Pairing of 17 active electrons in shells of a cubic grain: quasi-spin bounds

Above two frozen levels, the model keeps four levels at ε = 0, 2, 3, 5 (in model units), with room for 3, 3, 1, 6 time-reversed pairs. Of the 17 electrons, one in level 4 stays unpaired (seniority 1), and its fixed energy 5 is left out. With p_j pairs in level j, and S₊ = Σ S_j₊ creating a pair in any state,
H = 4 p₂ + 6 p₃ + 10 p₄ − G S₊S₋, G = 2.
Bound the lowest energy E in this sector.

Bounds are rounded outwards (lower ones down, upper ones up), and the terms that go into them to the safe side. Gaps come from the printed numbers, unless stated otherwise.

Blocking leaves Ω = 3, 3, 1, 5 places for 8 pairs. The levels are quasi-spins 3/2, 3/2, 1/2, 5/2, with S_j₊S_j₋ = p_j(Ω_j − p_j + 1). The Fermi sea p = (3, 3, 1, 1) gives E ≤ 28 − 2·(3·1 + 3·1 + 1·1 + 1·5) = 4. The total quasi-spin is ≤ 6, so its Casimir gives S₊S₋ ≤ 8·5 = 40 and E ≥ 28 − 2·40 = −52. The state φ that attains 40 fills each level to 2/3, and has energy (2/3)·68 − 80 ≤ −34.6.

Pair vibrations (RPA). Close the lowest three levels, with seven pairs and energy 18. Let b = S_j₋/√Ω_j above and S_j₊/√Ω_j below. Then b†b is at most the number of excitations and [b, b†] ≤ 1, so Bogoliubov's sum of squares for true bosons, if stable, still bounds H from below. Give the bosons the coupling 0.24, and bound the other 1.76 of G by the Casimir. The modes solve
3/z + 3/(z − 4) + 1/(z − 6) + 5/(10 − z) = 1/0.24.
At z = 8.05 the left side is at most 0.3727 + 0.7408 + 0.4879 + 2.5642 < 1/0.24, so this chemical potential is stable, and the roots below that are ≤ 0.64, 4.87 and 6.93. Their shifts from the closed levels give the zero-point energy, and the extra pair counts at the chemical potential, so E ≥ 18 + 8.05 − (0.64 − 0) − (4.87 − 4) − (6.93 − 6) − 1.76·40 ≥ −46.8.

Schur complement. The state φ draws 8 of 12 places without replacement, so its energy variance is (8·4/11)·[584/12 − (68/12)²] ≤ 48.17. Orthogonal to φ the quasi-spin is ≤ 5, so S₊S₋ ≤ 7·4 and H ≥ 28 − 2·28 = −28. With φ's energy rounded down, the lower root of (−34.67 − E)(−28 − E) = 48.17 gives E ≥ −39.04.

Barta. No off-diagonal element of H is positive, so E is at least the least local energy Hψ/ψ of any ψ > 0. With the amplitude Π x_j^p_j on each placement of the 8 pairs, Hψ/ψ = Σ 2ε_j p_j − G[8 + (Σ p_j/x_j)(Σ (Ω_j − p_j) x_j)]. For x = 1, 0.866, 0.805, 0.669, the five lowest of the 23 fillings p and the highest are
(3, 0, 0, 5): 50 − 2·(8 + 10.474·3.403) ≥ −37.29
(0, 2, 1, 5): 64 − 2·(8 + 11.0256·3.866) ≥ −37.25
(3, 3, 1, 1): 28 − 2·(8 + 9.202·2.676) ≥ −37.25
(0, 3, 0, 5): 62 − 2·(8 + 10.9381·3.805) ≥ −37.24
(2, 1, 0, 5): 54 − 2·(8 + 10.629·3.537) ≥ −37.19
(1, 3, 1, 3): 48 − 2·(8 + 10.191·3.338) ≥ −36.04
So E ≥ −37.29.

Two-level pieces. Write H as a sum of three pieces, each with one step of the spectrum and a share of G, so that E is at least the sum of their minima. With q pairs above level k, a piece is tridiagonal in q, for two quasi-spins that Perron–Frobenius makes maximal.
k | piece | quasi-spins | q | lowest ≥
1 | 4 q − 0.68 S₊S₋ | 3/2, 9/2 | 5 to 8 | −4.152
2 | 2 q − 0.44 S₊S₋ | 3, 3 | 2 to 6 | −10.149
3 | 4 q − 0.88 S₊S₋ | 7/2, 5/2 | 1 to 5 | −22.961
Piece 1 has diagonal (0.96, 4.96, 11.68, 21.12) and off-diagonal −0.68·(√72, √84, √48). Shifted by 4.152, its pivots are 5.11, 2.60, 0.889, 0.31 > 0.
Piece 2 has diagonal (−3.04, −3.68, −2.56, 0.32, 4.96) and off-diagonal −0.44·(√72, √120, √120, √72). Shifted by 10.149, its pivots are 7.11, 4.51, 2.44, 0.931, 0.14 > 0.
Piece 3 has diagonal (−6.56, −9.6, −9.12, −5.12, 2.4) and off-diagonal −0.88·(√56, √108, √120, √80). Shifted by 22.961, its pivots are 16.4, 10.7, 6.04, 2.45, 0.051 > 0.
Summing all three, E ≥ −37.27.

The projected BCS state (S₁₊ + 0.86 S₂₊ + 0.79 S₃₊ + 0.66 S₄₊)⁸|blocked⟩/8! has a squared norm of about 14.6, the t⁸ coefficient of (1 + t)³ (1 + 0.7396 t)³ (1 + 0.6241 t) (1 + 0.4356 t)⁵. It has ⟨p⟩ ≈ 2.32, 2.13, 0.670, 2.89 and, from unrounded values, Σ 2ε_j⟨p_j⟩ ≤ 41.4009 and ⟨S₊S₋⟩ ≥ 39.01794, so E ≤ 41.4009 − 2·39.01794 ≤ −36.634. Barta's least and greatest local energies Hψ/ψ for a converged ψ > 0 (23 components, 10 ms) give −36.637 ≤ E ≤ −36.636, with ⟨p⟩ ≈ 2.32, 2.12, 0.668, 2.89. That upper bound is a gain of 40.636 on the sea, of which this projected state misses 0.0049%.

The column G = 2 gives the gap from each lower bound above to −36.636, as a share of that gain. The other two use their own gains, and retuned, unrounded bounds.
method | G = 0.5 | G = 2 | G = 8 | time
Casimir | 277% | 38% | 8.1% | <1 ms
bosons | 136% | 25% | 5.6% | 80 ms
Schur | 204% | 5.9% | 0.052% | <1 ms
Barta | 31% | 1.6% | 0.080% | 30 ms
two-level pieces | 31% | 1.6% | 0.080% | 40 ms